Casimir bounds for spins 1 on a polyhedron of 10 triangles, 3 quadrilaterals and 3 hexagons

All 16 sites have spin s = 1. H = Σ J Sᵢ·Sⱼ over 30 bonds:
J = 2 on 1–13, 3–10, 7–8, 8–9, 8–14, 9–10, 9–11, 9–15, 10–12, 11–12, 12–13, 12–16, 13–14, 14–15, 14–16
J = −1 on 1–2, 1–6, 2–3, 2–5, 3–4, 4–5, 4–7, 5–6, 6–7, 8–15, 10–11, 11–15, 11–16, 13–16, 15–16
Bound E₀, the lowest of its 4.3×10⁷ energies, by splitting H into solvable pieces.

Bounds are rounded outwards (lower ones down, upper ones up). Gaps, the slack and its shares come from the printed numbers.

If H is a sum of pieces, E₀ is at least the sum of their lowest eigenvalues. S(A) sums the spins on the sites A, so S(A)² = Σ s(s+1) + 2Σ Sᵢ·Sⱼ. Two such spins of sizes a and b, coupled to c (written a ⊗ b → c), have S(A)·S(B) = [c(c+1) − a(a+1) − b(b+1)]/2. Images are under the 6 symmetries generated by (2 6)(3 7)(8 10)(11 15)(12 14) and (1 3)(4 6)(9 14)(10 13)(11 16).

Minimizing each bond, E₀ ≥ −15×1×1 − 15×2×1×(1 + 1) = −75. That would need S₉·S(8,10,11,15) = −4×2 = −8, below its minimum −5.

A star is a site with some of its neighbours. A linear program shares the couplings among stars:
  2 S₉·S(8,10,11,15) ≥ −2×1×(4 + 1) = −10; likewise S₁₂·S(10,11,13,16) and S₁₄·S(8,13,15,16)
  −S₁·S₂ ≥ −1×1 = −1; likewise S₁·S₆, S₂·S₃, S₃·S₄, S₄·S₇ and S₆·S₇
  2 S₁·S₁₃ ≥ −2×1×(1 + 1) = −4; likewise S₃·S₁₀ and S₇·S₈
  −S₂·S₅ ≥ −1×1 = −1; likewise S₄·S₅ and S₅·S₆
  −S₈·S₁₅ ≥ −1×1 = −1; likewise S₁₀·S₁₁ and S₁₃·S₁₆
  −S₁₁·S₁₅ ≥ −1×1 = −1; likewise S₁₁·S₁₆ and S₁₅·S₁₆
So E₀ ≥ −3×10 − 6×1 − 3×4 − 3×1 − 3×1 − 3×1 = −57. Triangles such as S(8,9,15)² gain nothing. Bicliques such as S(1,5)·S(2,6) gain nothing.

Any state's mean energy bounds E₀ from above. A collinear state with 8, 10, 11, 13, 15, 16 down satisfies every bond and gives −15×2 − 15×1 = −45. In a coupled state Sᵢ acts as gᵢS(A) (projection theorem), with g = 1 at first. Joining A to B adds the energy K times the product S(A)·S(B), where K = Σ J gᵢgⱼ over the bonds between them:
  Align S(1…7) to 7: g = 1/7, inner bonds −9×1×1 = −9.
  Align S(8,10,11,15) to 4: g = 1/4, inner bonds −3×1×1 = −3.
  Align S(12,14) to 2: g = 1/2.
  Align S(13,16) to 2: g = 1/2, inner bonds −1×1 = −1.
  S(8,10,11,15) with S₉, 4 ⊗ 1 → 3: product (12 − 20 − 2)/2 = −5, K = 4×2×(1/4) = 2, energy −10; g scales by (20 − 5)/12 = 5/4 and −1/4.
  S(8,9,10,11,15) with S(13,16), 3 ⊗ 2 → 5: product (30 − 12 − 6)/2 = 6, K = −2×1×(5/16)×(1/2) = −0.3125, energy −1.875; g scales by (12 + 6)/30 = 3/5 and 2/5.
  S(8,9,10,11,13,15,16) with S(12,14), 5 ⊗ 2 → 3: product (12 − 30 − 6)/2 = −12, K = 4×2×(3/16)×(1/2) + 4×2×(1/5)×(1/2) = 1.55, energy −18.6; g scales by (30 − 12)/12 = 3/2 and −1/2.
  S(1…7) with S(8…16), 7 ⊗ 3 → 4: product (20 − 56 − 12)/2 = −24, K = 2×(1/7)×(3/10) + 2×2×(1/7)×(9/32) = 69/280, energy −207/35.
So E₀ ≤ −9 − 3 − 1 − 10 − 1.875 − 18.6 − 207/35 < −49.389, with S = 4.

method | certified E₀ | relative gap to −51.643
30 bonds | ≥ −75.000 | 45%
+ 172 stars | ≥ −57.000 | 10%
+ 10 triangles | ≥ −57.000 | 10%
+ 15 bicliques | ≥ −57.000 | 10%
+ mixtures of S(A)², S(B)², S(A)·S(B) on pairs, ≤ 6 connected sites, stars or bicliques (0.4 s) | ≥ −57.000 | 10%
SDP, ⟨O†O⟩ ≥ 0 for O linear in the spins (30 moments, <0.1 s) | ≥ −90.001 | 74%
SDP, O quadratic (1370 moments, 4 s) | ≥ −51.873 | 0.45%
collinear | ≤ −45.000 | 13%
coupled | ≤ −49.389 | 4.4%
matrix-product state (80 multiplets kept, S = 4, 3 s) | ≤ −51.643 | 0

Uncertified ⟨Sᵢ·Sⱼ⟩, averaged over images, in the matrix-product state (coupled state in brackets): 0.943 (1.000) on 1–2, −1.385 (−0.986) on 1–13, 0.996 (1.000) on 2–5, −1.157 (−1.192) on 8–9, 0.965 (1.000) on 8–15, −1.254 (−1.192) on 9–11, 0.956 (0.958) on 11–15. The last split's slack, −51.643 + 57 = 5.357, divides among its pieces by how far their means in that state (from unrounded correlations) exceed their minima:
piece | mean | minimum | share with images
2 S₁·S₁₃ | −2.77 | −4 | 69%
2 S₉·S(8,10,11,15) | −9.64 | −10 | 20%
−S₁·S₂ | −0.943 | −1 | 6%
−S₁₁·S₁₅ | −0.956 | −1 | 2%
−S₈·S₁₅ | −0.965 | −1 | 2%
−S₂·S₅ | −0.996 | −1 | <0.5%
Rounding makes the shares total 99%.